Free energy of the spin-½ XY ferromagnet on the triangle-centred kagome lattice at T = 3

The infinite triangle-centred kagome lattice has sites A to E in each cell (x,y). The bonds are A–B, A–C(−1,0), A–E(0,−1), B–C, B–C(−1,0), B–D, B–E, B–E(0,−1), C–D, C–E, C–E(1,−1), D–E and their translates, where a bare letter means cell 0. Each site has Pauli matrices X, Y, Z, and H is the sum of −XᵢXⱼ − YᵢYⱼ over bonds. Bound f = −T ln tr e^(−H/T) per site.

Bounds are rounded outwards (lower ones down, upper ones up). Gaps and their scale Δ come from the printed numbers, and Δ is rounded up.

Cover the lattice with copies of a tile of N sites. The product of their Gibbs states gives Nf ≤ −T ln tr e^(−H_tile/T) + ⟨cut bonds⟩ (Gibbs–Bogoliubov). For a lower bound, put bonds related by H's symmetries in one class, and divide each coupling in the tile by the share of its class that the tiles keep. H is then the mean of that tiling's symmetric images, and as f is concave in H, Nf is at least the scaled tile's free energy.

The tile 1 = A, 2 = B, 3 = C, 4 = D, 5 = E has these levels, with Sᶻ = ΣZᵢ/2.
Sᶻ = ±1/2: the characteristic polynomial has the factor E³ + 12E² + 16E − 112, and the levels are −8.658, −5.637, 2 − 2√2 (×2), 0, 2 (×2), 2.295, 2 + 2√2 (×2)
Sᶻ = ±3/2: on ↑↑↑↑↓, ↑↑↑↓↑, ↑↑↓↑↑, ↑↓↑↑↑, ↓↑↑↑↑, [0, −2, −2, −2, 0; −2, 0, −2, −2, 0; −2, −2, 0, −2, 0; −2, −2, −2, 0, −2; 0, 0, 0, −2, 0] gives −6.172, −0.856, 2 (×2), 3.028
Sᶻ = ±5/2: 0
With them unrounded, the trace is 2e^(2.89) + 2e^(2.06) + 2e^(1.88) + 2e^(0.29) + 4e^(0.28) + … ≈ 83.09, and the cut bonds average zero, so f ≤ −2.6519. Scaling 1–2, 2–4, 3–4, 4–5 by 3/2 and 2–3, 2–5, 3–5 by 2 makes the trace 2e^(4.957) + 2e^(3.60) + 2e^(3.35) + 2e^(0.92) + 2e^(0.36) + … ≈ 431.9, so f ≥ −3.6410.

These are the bounds from the most compact tiles found, with times that leave out that search.
N | bonds kept | f ≥ | f ≤ | time
5 | 7 of 12 | −3.6410 | −2.6519 | 0.02 s
10 | 16 of 24 | −3.4395 | −2.7174 | 0.1 s

Now order the sites by y, then x, then letter. Give each a shield, a few earlier sites, and let h be its bonds to earlier sites. By strong subadditivity, f is at least the mean over sites of ⟨h⟩ − T[S(site and shield) − S(shield)]. Each term alone is at least −T ln λmax(R), where R is e^(−h/T) traced over the site.
A has the earlier neighbours C(−1,0), E(0,−1), and R has eigenvalues 2.000, 2.478 (×2), 2.957. Its shield then grows by E(1,−1), E(−1,0), E(2,−1).
B has the earlier neighbours A, C(−1,0), E(0,−1), and R has eigenvalues 2.231 (×4), 2.744 (×2), 3.773 (×2). Its shield then grows by E(1,−1), E(−1,0).
C has the earlier neighbours B, E(1,−1), and R has eigenvalues 2.000, 2.478 (×2), 2.957. Its shield then grows by E(2,−1), E(−1,0), E(3,−1).
D has the earlier neighbours C, B, and R has eigenvalues 2.000, 2.478 (×2), 2.957. Its shield then grows by E(−1,0), E(2,−1), E(−2,0).
E has the earlier neighbours D, C, B, and R has eigenvalues 2.231 (×4), 2.744 (×2), 3.773 (×2). Its shield then grows by E(−1,0), E(2,−1).
So −(3/5) ln(2.957 × 3.773 × 2.957 × 2.957 × 3.773) gives f ≥ −3.55. The Markov entropy decomposition instead minimizes that mean over density matrices that agree wherever their images under H's symmetries overlap, with shields grown to k sites. Its gap to the best tiling's f ≤ −2.7174 is given relative to Δ = 1.02, the most that the best lower bound lets f lie below −T ln 2.
k | unknown averages | f ≥ | gap/Δ | time
2 | 11 | −3.1882 | 46% | 0.4 s
3 | 52 | −3.1559 | 43% | 0.4 s
4 | 205 | −3.1035 | 38% | 1 s
5 | 1082 | −3.0965 | 37% | 8 s

These are some uncertified averages in the density matrices that attain those bounds, with a dash where none of them holds the sites.
average | k = 2 | k = 3 | k = 5
⟨XX⟩ on A, B | 0.445 | 0.431 | 0.424
⟨XX⟩ on B, C | 0.467 | 0.453 | 0.419
⟨XX⟩ on A, E(1,−1) | – | 0.236 | 0.136
⟨XX⟩ on C(−1,0), E(1,−1) | – | 0.263 | 0.160
⟨XX⟩ on E(0,−1), E(1,−1) | – | 0.366 | 0.166
⟨XX⟩ on B, E(1,−1) | 0.588 | 0.469 | 0.227
⟨XX⟩ on B, E(2,−1) | – | 0.359 | 0.191

For comparison, the high-temperature series −T ln 2 − (12/5)T⁻¹ − (16/5)T⁻² + (7/5)T⁻³ is no bound. It is set beside the bounds on f here.
T | k = 4 ≥ | tiles ≤ | series
12 | −8.540 | −8.462 | −8.539
6 | −4.640 | −4.467 | −4.641
3 | −3.104 | −2.717 | −3.183
3/2 | −2.803 | −2.128 | −3.647
3/4 | −2.825 | −1.968 | −6.090